Saturation field of competing exchange on a partly diamond-decorated prismatic pentagonal lattice, J = (1, 0.4, −1, 0.4)

Spins 1/2 sit on the infinite prismatic pentagonal lattice with each bond of one kind replaced by a bonded pair of sites, each joined to both its ends. Its 2D cell has seven sites (A1, A2, B, C1 to C4), and C3(1,0) is C3 shifted by (1,0) cells. Each cell's 13 bonds form four symmetry classes:
class 1, J₁ = 1: A1–C1, A1–C2, A1–C3, A1–C4, A2–C1, A2–C2, A2–C3(1,0), A2–C4(1,0) (making one-dimensional strands)
class 2, J₂ = 0.4: C1–C2, C3–C4 (making dimers)
class 3, J₃ = −1: A1–B(0,−1), A2–B (original bonds, making three-site paths)
class 4, J₄ = 0.4: B–B(1,0) (original bonds, making chains)
H = Σ J Sᵢ·Sⱼ − h Σ Sᶻᵢ counts each bond once, with ħ = 1. Bound h*, the least h at which the fully polarized state is a ground state.

Bounds are rounded outwards (lower ones down, upper ones up). Gaps come from the printed bounds.

Let p₁, p₂, p₃, p₄ average the singlet projector Π = 1/4 − S·S by class, and n average ν = 1/2 − Sᶻ. A cell's energy exceeds the polarized state's by −8p₁ − 0.8 p₂ + 2p₃ − 0.4 p₄ + 7hn. Since 0 ≤ Πᵢⱼ ≤ νᵢ + νⱼ, and the antiferromagnetic couplings sum to 4 at A1, 0.8 at B and 2.4 at C1, h* ≤ 4.

Give a magnon, or one flipped spin, the amplitudes u = 7, 7, 2, −4, −4, −4, −4 on A1, A2, B, C1, C2, C3, C4 in every cell. A bond's Π is then (Δu)²/2, and by class Σ(Δu)² is 8 × 11² = 968, 0, 2 × 5² = 50 and 0. So h* ≥ (968 − 50)/(2 × 166) = 459/166 > 2.765.

A search for compact bound states of two, three or four magnons found none that beats one magnon.

Spread the coefficients of −8p₁ − 0.8 p₂ + 2p₃ − 0.4 p₄ + 7hn over a cluster to make an operator W, perhaps with added terms whose weights cancel over equivalent places. If W ≥ 0, then summing its symmetry copies shows that no state lies below the polarized one, so h* ≤ h. Here are two of 20 clusters tried with tuned weights, each the best trade-off of bound and simplicity in its size range:
I, a triangle with one of its four neighbours and one further site: A2, C1, C2, B, B(−1,0)
II, A1 with four of its five neighbours and four further sites: A1, C1, C2, C3, C4, A2, A2(−1,0), B, B(−1,0)
The table has the best h at which a search by Newton's method certified each, to 0.001, with the number of free weights in brackets.
cluster | sites | equal weights | tuned weights | added pair terms | added three-site terms | gap relative to 2.765 | seconds
I | 5 | 2.826 | 2.787 (1) | none free | none free | 0.80% | 0.3
II | 9 | 3.636 | 2.766 (2) | 2.766 (4) | 2.766 (8) | 0.036% | 1

At h = 2.77, number the sites of II from 1 to 9 and share out these weights evenly:
Π, class 1, total −8: −3.2 over 1–2, 1–3, 1–4, 1–5; −4.8 over 2–6, 3–6, 4–7, 5–7
Π, class 2, total −0.8: −0.8 over 2–3, 4–5
Π, class 3, total 2: 2 over 6–8, 7–9
Π, class 4, total −0.4: −0.4 over 8–9
ν, A sites, total 5.54: 2.54 over 1; 3 over 6, 7
ν, B sites, total 2.77: 2.77 over 8, 9
ν, C sites, total 11.08: 11.08 over 2, 3, 4, 5
With 1 to 6 flipped spins, W's lowest levels are 0.0030, 0.21, 1.1, 2.0, 3.5, 6.9, and no other sector of flipped spins goes below the least of them. Interval Cholesky factorization proves W ≥ 0.0029 outside the polarized state, where it vanishes, so h* ≤ 2.77. The table's 2.766 comes from a separate certificate at that h, with the weights tuned to seven decimals.

The best upper bound is the table's entry for II with tuned weights, whose certificate isn't printed. So 2.765 ≤ h* ≤ 2.766. The two sides are only 0.001 apart.